Classical spins with Dzyaloshinskii–Moriya terms on the kagome lattice, with J₁, D₁ and J₃

The infinite kagome lattice consists of the integer points (x, y) with x and y not both even, with metric R² = x² + xy + y². Each site has a classical unit vector S in three dimensions, and each pair of class 1 has the energy J₁ S·S′ + D₁ n·(S×S′) and each pair of class 3 has the energy J₃ S·S′. For the separation (x, y) from S to S′, n is the shortest integer vector along (x + y, −x, −y).

class | R² | example | pairs per site
1 | 1 | (1,0) to (0,1) | 2
3 | 4 | (0,1) to (2,1), a site at its midpoint | 2

Bound the ground-state energy per site, E₀, for (J₁, D₁, J₃) = (2, 1, 2), (−1, 2, 2), (4, −3, 1) and (2, 5, 1).

Decimal bounds are rounded outwards (lower ones down, upper ones up). Gaps come from the printed bounds.

The Luttinger–Tisza method relaxes |S| = 1 on every site to ⟨|S|²⟩ = 1 on average. The energy is then a quadratic form in Fourier modes, so E₀ ≥ min λ(k), where λ is the lowest eigenvalue of Λ = ½ Σ M e^(ik·r), summed over the separations r from one sublattice to another, with M the matrix of a bond S·MS′. Here k·r = ux + vy, and the sublattices are those of (0,1), (1,0) and (1,1). The nonzero upper entries are
Λ(1x,1x) = Λ(1y,1y) = Λ(1z,1z) = J₃(cos 2u + cos(2u−2v))
Λ(1x,2x) = Λ(1y,2y) = Λ(1z,2z) = J₁ cos(u−v)
Λ(1x,2y) = Λ(1x,2z) = D₁ i sin(u−v)
Λ(1x,3x) = Λ(1y,3y) = Λ(1z,3z) = J₁ cos u
Λ(1x,3z) = Λ(1y,3z) = D₁ i sin u
Λ(1y,2x) = Λ(1z,2x) = −D₁ i sin(u−v)
Λ(1z,3x) = Λ(1z,3y) = −D₁ i sin u
Λ(2x,2x) = Λ(2y,2y) = Λ(2z,2z) = J₃(cos(2u−2v) + cos 2v)
Λ(2x,3x) = Λ(2y,3y) = Λ(2z,3z) = J₁ cos v
Λ(2x,3y) = Λ(2z,3y) = −D₁ i sin v
Λ(2y,3x) = Λ(2y,3z) = D₁ i sin v
Λ(3x,3x) = Λ(3y,3y) = Λ(3z,3z) = J₃(cos 2u + cos 2v)

Symmetric points of the zone, with some exact eigenvalues, are:
k₁ = (0°, 0°): 2J₃ − J₁ (×6), 2J₁ + 2J₃ (×3)
k₂ = (90°, 0°): −J₁, J₁, and seven more
k₃ = (−60°, 60°): (J₁ − 2J₃)/2, and eight more

For (2, 1, 2), the largest singular value of M is √6 in class 1 and 2 in class 3, so term by term E₀ ≥ −2·√6 − 2·2 ≥ −8.90.
In floating point, λ = 2, −4.7986, −4.4365 at the symmetric points. The least found is −4.8000, at k = (94.2°, 8.4°). A grid of N steps along each reciprocal period misses at most B(2π/N)²/8, where B sums bounds on Λ's second derivatives in those phases. With B = 23/2, the grids N = 8, 64, 8192 (refined only where needed, in interval arithmetic) have the least λ = −4.7986, −4.7996, −4.8000, and so prove E₀ ≥ −5.69, −4.814, −4.8001, in 0.8 s. The eigenvector there would need |S|² = (2.48, 0.26, 0.26) on the sublattices.
Noncoplanar spins, optimized in the 12-site cell with periods (4,0), (0,4) (directions not listed), have energies per site, coupling by coupling, of (−0.00927, −1.21929, −3.50947) and E ≤ −4.7380. So −4.8001 ≤ E₀ ≤ −4.7380. Relative to the size of the upper bound, the gaps were 88% (terms) and 1.3% (Luttinger–Tisza).

For (−1, 2, 2), the largest singular value of M is 3 in class 1 and 2 in class 3, so term by term E₀ ≥ −2·3 − 2·2 = −10.
Here λ = 2, −6.6478, −6.2609 at the symmetric points. The least found is −6.6478, at k₂. With B = 12, the grids N = 8, 64, 8192 each have the least λ = −6.64776, and so prove E₀ ≥ −7.58, −6.663, −6.6478, in 0.2 s. The eigenvector at (90°, 0°) would need |S|² = (2.08, 0.46, 0.46) on the sublattices.
Noncoplanar spins, optimized in the 12-site cell with periods (4,0), (0,4) (directions not listed), have energies (−0.2334, −3.6300, −2.7690) and E ≤ −6.6324. So −6.6478 ≤ E₀ ≤ −6.6324. The gaps were 51% (terms) and 0.23% (Luttinger–Tisza).

For (4, −3, 1), the largest singular value of M is √34 in class 1 and 1 in class 3, so term by term E₀ ≥ −2·√34 − 2·1 ≥ −13.67.
Here λ = −2, −7.2111, −6.7434 at the symmetric points. The least found is −7.2191, at k = (80.5°, 0°). With B = 25/2, the grids N = 8, 64, 8192 have the least λ = −7.2111, −7.2188, −7.2191, and so prove E₀ ≥ −8.18, −7.234, −7.2192, in 1 s. The eigenvector there would need |S|² = (1.50, 0.75, 0.75) on the sublattices.
Noncoplanar spins, optimized in the 6-site cell with periods (2,0), (−2,4) (directions not listed), have energies (−1.98517, −4.39276, −2/3) and E ≤ −7.0445. So −7.2192 ≤ E₀ ≤ −7.0445. The gaps were 94% (terms) and 2.5% (Luttinger–Tisza).

For (2, 5, 1), the largest singular value of M is √54 in class 1 and 1 in class 3, so term by term E₀ ≥ −2·√54 − 2·1 ≥ −16.70.
Here λ = 0, −10.7441, −10.0842 at the symmetric points. The least found is −10.7441, at k₂. With B = 27/2, the grids N = 8, 64, 8192 each have the least λ = −10.7441, and so prove E₀ ≥ −11.8, −10.761, −10.7442, in 0.3 s. The eigenvector at (90°, 0°) would need |S|² = (1.68, 0.66, 0.66) on the sublattices.
Noncoplanar spins, optimized in the 12-site cell with periods (4,0), (0,4) (directions not listed), have energies (0.47834, −9.63672, −1.17886) and E ≤ −10.3372. So −10.7442 ≤ E₀ ≤ −10.3372. The gaps were 62% (terms) and 3.9% (Luttinger–Tisza).